The shared deuteron in the enol of 2-nitromalonaldehyde

In the enol of 2-nitromalonaldehyde (SMILES O=C/C(=C\O)[N+](=O)[O-]), let x be the part of the nuclei's displacement that changes sign when the deuteron moves from one O to the other, and y the accompanying part that does not, in mass-weighted units of 0.471 and 0.480 √u Å. In cm⁻¹, on the whole plane,

H = −76 ∂²/∂x² − 73.2 ∂²/∂y² + V(x) + 1950(y − x²)², V = −1706.5x² + 952.5x⁴.

The surface was fitted to MP2/def2-TZVP energies near the valley, for |x| ≤ 1 (rms error 40 cm⁻¹); the rounded numbers define H. With other modes frozen and an approximate barrier, its splittings can be far from the molecule's. Bound the lowest levels that are even and odd in x, E₀ and E₁, and δ = E₁ − E₀. All claims are about this model, not about experiment.

Bounds, including intermediate ones, derived ones and any figure marked "at least", are rounded outwards (lower ones down, upper ones up). Percentages and values of δ come from the printed numbers.

The valley y = x² has minima of −764.3 at x = ±0.946. At each x, the motion in y is an oscillator with ground energy √(73.2·1950) ≥ 377.809. Replacing it by that number lowers H (Brattsev and Epstein's form of the Born–Oppenheimer bound). The remaining −76 d²/dx² + V has certified levels above −342.784 and −272.521, so E₀ and E₁ are at least 35.025 and 105.288.

The same oscillator state, f(x)exp(−a(y − x²)²/2) with a = √(1950/73.2), gives Born and Huang's upper bounds. Its dependence on x adds 2·76·ax² ≤ 784.6x² to V, and the levels are at most 374.500 and 625.699. Holding the Gaussian at y = 0.31 instead turns V into 187.395 − 2915.5x² + 2902.5x⁴, and gives 318.648 and 512.622.

For a convergent lower bound, set aside 0.2 of the spring as a fixed oscillator:

1950(y − x²)² = 390(y − 0.31)² + 1560S² − (390/0.8)(x² − 0.31)², S = y − 0.31 − (x² − 0.31)/0.8.

V plus the negative term is about −14629.25 + 3803.75x² + 465(x² − 5.6)². So H is two oscillators, with quanta 1075.3 and 337.92, plus squares. Bazley and Fox's S² ≥ SPS, with P the projector on products of N states in x, of one parity, and L in y, and the like for the other square, leaves a finite matrix. The upper ends are Ritz values in (N + 1) × (L + 1) states. Past 8 × 6, each row is the tightest on E₀ of three sizes tried.

N × L | E₀ | E₁ | δ | time
3 × 2 | [−7097, 243] | [−5859, 351] | [−6102, 7448] | 20 ms
4 × 3 | [−4597, 226] | [−3325, 328] | [−3551, 4925] | 30 ms
6 × 4 | [167, 218] | [299, 320] | [81, 153] | 30 ms
8 × 6 | [214.0, 215.6] | [315.2, 317.0] | [99.6, 103.0] | 40 ms
8 × 11 | [215.183, 215.214] | [316.580, 316.612] | [101.366, 101.429] | 70 ms
11 × 15 | [215.20964, 215.20990] | [316.60819, 316.60846] | [101.39829, 101.39882] | 200 ms

This passes the adiabatic lower bound at 6 × 4. Relative to the zero-point energy 980, that bound is off by 18%, Born and Huang's by 16% and the fixed Gaussian's by 11%. For this model of the enol of 2-nitromalonaldehyde with a deuteron, the best bounds above give 101.39829 ≤ δ ≤ 101.39882. Differences of one-sided bounds are not bounds: the valley alone gives δ ≈ 70.263 (too low), Born and Huang's state gives δ ≈ 251.199 (too high) and the fixed Gaussian gives δ ≈ 193.974 (too high). E₀ lies below the saddle's energy plus the zero-point energy in y, by at least 160.

Gaps and ratios use the printed bounds unless stated. Intermediate decimals and uncertified values are each rounded from full precision.